Quantum Max Cut on a square antiprism

On 8 qubits, hᵢⱼ = (1 − SWAPᵢⱼ)/2 projects on a singlet. Bound the top eigenvalue λ of Σ hᵢⱼ over the 16 edges 1–2, 1–4, 1–5, 1–6, 2–3, 2–6, 2–7, 3–4, 3–7, 3–8, 4–5, 4–8, 5–6, 5–8, 6–7, 7–8.

Bounds are rounded outwards (lower ones down, upper ones up). Percentages come from the printed bounds, and the share of λ that the matching achieves is rounded down.

Any state's score bounds λ from below. A maximum cut, {1,3,6,8} | {2,4,5,7}, misses 1–6, 2–7, 3–8, 4–5, and scores 12/2 as a product state. Singlets on the matching 1–6, 2–7, 3–8, 4–5 leave 1/4 on the other edges, and score 4 + 12/4 = 7.

From above, a star of d edges has Σh ≤ (d+1)/2, so the positive parts of 2⟨h⟩ − 1 form a fractional matching. Its dual, yᵢ + yⱼ ≥ 1 with y = 1/2 on every vertex, gives λ ≤ (16 + 4)/2 = 10.

Squares of Hermitian operators are nonnegative, and expand by h² = h and {hᵢⱼ, hᵢₖ} = (hᵢⱼ + hᵢₖ − hⱼₖ)/2. Images are under the 16 symmetries generated by (1 2)(3 4)(5 7), (1 4 3 2)(5 8 7 6) and (1 5 4 8 3 7 2 6).
  (10 − 5(h₁₂ + h₁₄) − 4(h₁₅ + h₁₆))² = 100 − 42.5(h₁₂ + h₁₄) − 36(h₁₅ + h₁₆) − 12.5h₂₄ − 10(h₂₅ + h₂₆ + h₄₅ + h₄₆) − 8h₅₆, weight 3, 8 images
  (3 − 2(h₁₂ + h₁₆ + h₂₆))² = 9 − 6(h₁₂ + h₁₆ + h₂₆), weight 1, 8 images
The weighted sum is ≥ 0, with constant 8×3×100 + 8×9 = 2472. Dropping non-edges, each coefficient of −h should reach 288:
  8 edges like 1–2: 2×3×42.5 + 3×8 + 6 = 285, short by 3 each
  8 edges like 1–5: 2×3×36 + 2×3×10 + 2×6 = 288
Since h ≤ 1, λ ≤ (2472 + 24)/288 < 8.6667.

Diagonalization certifies 8.12841 ≤ λ ≤ 8.12842. Measured from the lower end, the stars are 23% off and these squares 6.6%. At level k of a hierarchy, a semidefinite program finds the best sum of squares of degree-k polynomials in Paulis or swaps:
  Pauli level 1 (4 moments): λ ≤ 10.0001, 23% off
  swap level 1 (26 moments): λ ≤ 8.2247, 1.2% off
  Pauli level 2 (26 moments): λ ≤ 8.1462, 0.22% off
  swap level 1 plus products of two edges (68 moments, 0.2 s): λ ≤ 8.12842, <0.001% off

Uncertified ⟨h⟩ at swap level 1 (in brackets, the top eigenstate), for one edge of each symmetry class: 0.70 (0.72) on 1–2, 0.33 (0.30) on 1–5.

Total spin 4 scores 0. For each lower total spin S, the top eigenvalue, and its bound from swap level 1 with ⟨hS²⟩ = S(S+1)⟨h⟩ imposed:
  S = 3, irrep [7,1], dimension 8 − 1 = 7: 3; bound 3.193
  S = 2, irrep [6,2], dimension 28 − 8 = 20: x/2 ≈ 5.618, where x² − 18x + 76 = 0; bound 5.758
  S = 1, irrep [5,3], dimension 56 − 28 = 28: x/2 ≈ 7.140, where x³ − 34x² + 376x − 1348 = 0; bound 7.404
  S = 0, irrep [4,4], dimension 70 − 56 = 14: x/2 ≈ 8.128, where x³ − 36x² + 412x − 1480 = 0; bound 8.225
Only S = 0 has a bound reaching λ.

By the printed squares alone, the matching achieves 7/8.6667 ≥ 80.7% of λ.